Delsarte–Yudin bounds for 65 particles on the sphere S⁴ with the Riesz repulsion 1/r^(3/2)

N = 65 classical particles lie on the unit sphere in ℝ⁵, and r is the chord between two. The energy E sums 1/r^(3/2) over all 2080 pairs, and E₀ is its minimum.

Bounds are rounded outwards (lower ones down, upper ones up). Gaps come from the printed bounds, and shares of the gap are rounded so that they add up.

With t = x·y = 1 − r²/2, a pair has f(t) = 1/(2 − 2t)^(3/4). The zonal polynomials of S⁴ are P₁ = t, P₂ = (5t² − 1)/4, P₃ = (7t³ − 3t)/4, P₄ = (21t⁴ − 14t² + 1)/8, P₅ = (33t⁵ − 30t³ + 5t)/8, P₆ = (429t⁶ − 495t⁴ + 135t² − 5)/64, … By the addition theorem, each structure factor S_k = 1 + (2/65) Σ_pairs P_k(t) is a sum of squares. For h = Σ c_k P_k,
E = 2112.5 c₀ − 32.5 h(1) + Σ_pairs (f − h) + 32.5 Σ_(k≥1) c_k S_k,
so E₀ ≥ 2112.5 c₀ − 32.5 h(1) if h ≤ f and c₁, c₂, … ≥ 0.

Where should h touch f? The uniform moments are ⟨t^j⟩ = 0, 1/5, 0, 3/35, 0, 1/21, 0, … If S₁ to S_m vanished, a particle's 64 partners would have Σ t^j = 65⟨t^j⟩ − 1 = −1, 12, −1, 32/7, −1, 44/21, −1, … up to j = m. Rule m, the Gauss or Radau quadrature for these sums, puts w partners at each root t of a polynomial. As f's derivatives are nonnegative, its Hermite interpolant there is an h ≤ f. Each has c_k ≥ 0, and proves E₀ ≥ 32.5 Σ w f. The last column is the rule's own 1 + Σ w P_(m+1)(t), which no real configuration can make negative. All entries are calculated from the unrounded t and w.
m | polynomial | t (w) | f(t) | lower bound | S_(m+1)
1 | 64t + 1 | −0.016 (64) | 0.5877 | 1222 | −15
2 | (t + 1)(63t − 11) | −1 (10.36), 0.175 (53.64) | 0.3536, 0.6866 | 1316 | −16
3 | 59t² + 4t − 11 | −0.467 (30.65), 0.399 (33.35) | 0.4461, 0.8713 | 1388.7 | −5.9
4 | (t + 1)(77t² − 14t − 11) | −1 (2.93), −0.298 (35.2), 0.480 (25.87) | 0.3536, 0.4890, 0.9705 | 1409.1 | −5.6
5 | 63t³ + 14t² − 23t − 2 | −0.687 (12.78), −0.084 (32.13), 0.549 (19.1) | 0.4018, 0.5596, 1.080 | 1421.33 | −1.6
6 | (t + 1)(147t³ + 7t² − 49t − 1) | −1 (0.85), −0.592 (15.91), −0.020 (29.75), 0.564 (17.49) | 0.3536, 0.4196, 0.5857, 1.109 | 1423.27 | 0.75
At m = 7, 63t⁴ + 84t³ − 14t² − 28t − 1 has a root outside (−1, 1). Rule 6 has S₈ = 5.6, S₉ = −0.50, S₁₀ = −0.64, S₁₁ = 0.43, S₁₂ = 2.2.

For an explicit h of degree 5, round the nodes to −0.7, −0.7, −0.1, −0.1, 0.55, 0.55 (doubled where h is tangent). Calculated unrounded and shown to 5 decimals, f's divided differences are
order 0: 0.39938, 0.39938, 0.55358, 0.55358, 1.08223, 1.08223
order 1: 0.1762, 0.257, 0.37744, 0.8133, 1.80371
order 2: 0.13467, 0.20074, 0.67054, 1.52371
order 3: 0.11012, 0.37584, 1.31257
order 4: 0.21257, 0.74938
order 5: 0.42944
h = 0.39938 + 0.1762(t + 0.7) + 0.13467(t + 0.7)² + 0.11012(t + 0.7)²(t + 0.1) + 0.21257(t + 0.7)²(t + 0.1)² + 0.42944(t + 0.7)²(t + 0.1)²(t − 0.55)
= 0.59399 + 0.43357t + 0.32953t² + 0.4073t³ + 0.66349t⁴ + 0.42944t⁵
= 0.71677 + 0.71037 P₁ + 0.61748 P₂ + 0.45583 P₃ + 0.25276 P₄ + 0.10411 P₅.
Here f − h = (t + 0.7)²(t + 0.1)²(t − 0.55)² f⁽⁶⁾(ξ)/720 ≥ 0, h(1) = 2.85732 and E₀ ≥ 1421.3.

Rule 6 violates S₉ ≥ 0. Linear programs go further, with h ≤ f proved in interval arithmetic.
degree | k > 6 held at S_k ≈ 0 | nearest shells t (w) with w ≥ 0.01, uncertified | lower bound | next S_k ≤ −0.002 (k ≤ 22) | seconds
9 | 9 | −0.584 (15.94), −0.018 (29.58), 0.565 (17.44) | 1423.31 | S₁₀ = −1.1 | 0.07
10 | 9, 10 | −0.376 (7.28), 0.004 (27.27), 0.567 (17.17) | 1423.48 | S₁₁ = −0.41 | 0.06
11 | 9, 10, 11 | −0.28 (7.81), 0.018 (25.25), 0.568 (17.07) | 1423.53 | – | 0.06

The best of 1000 numerical descents has, numerically, 21 kinds of site, with t from −0.997 to 0.667. Its verified energy gives 1423.53 ≤ E₀ ≤ 1425.04. Random positions average 1568.8, so the correlation energy (the amount that the upper bound saves) is 143.8. Relative to the correlation energy, the gap is 141% at degree 1, 76% at 2, 25% at 3, 11% at 4, 2.6% at 5, 1.2% at 6, 1.2% at 9, 1.1% at 10 and 1.1% at 11.

Of the remaining gap of 1.51, Σ (f − h) supplies 56.4% (all shares are uncertified, and from unrounded values). Here the trial's pairs are assigned to the relaxed optimum's nearest shell in t:
r | partners, relaxed | partners, trial | share of gap
0.930 | 17.1 | 17.63 | 46.0%
1.402 | 25.2 | 23.02 | 7.1%
1.600 | 7.81 | 10.74 | 0.5%
1.802 | 13.1 | 11.35 | 1.7%
1.994 | 0.80 | 1.26 | 1.1%
The S_k supply 43.6%. Forbidding P_k at degree 11 adds the last column to the relative gap. A 0 means zero within the solvers' tolerance.
k | c_k | relaxed S_k | trial S_k | share of gap | loss
1 | 0.724 | 0 | 1.1×10⁻⁷ | under 0.1% | 372%
2 | 0.648 | 0 | 6.9×10⁻⁵ | 0.1% | 122%
3 | 0.494 | 0 | 0.00016 | 0.2% | 60%
4 | 0.309 | 0 | 0.0079 | 5.3% | 22%
5 | 0.146 | 0 | 0.012 | 3.7% | 8.4%
6 | 0.0418 | 0 | 0.098 | 8.8% | 0.96%
7 | 0 | 1.2 | 2.0 | 0% | 0
8 | 0 | 4.6 | 2.8 | 0% | 0
9 | 0.00827 | 0 | 0.65 | 11.7% | 0.060%
10 | 0.0103 | 0 | 0.37 | 8.3% | 0.16%
11 | 0.00482 | 0 | 0.53 | 5.5% | 0.038%

No slack term can exceed the gap, so a ground state has every r ≥ 0.39 (by interval bounds on the last f − h; the trial's least is 0.817) and S₁ ≤ 1.51/(32.5c₁) ≤ 0.065, or |Σx| ≤ 2.1.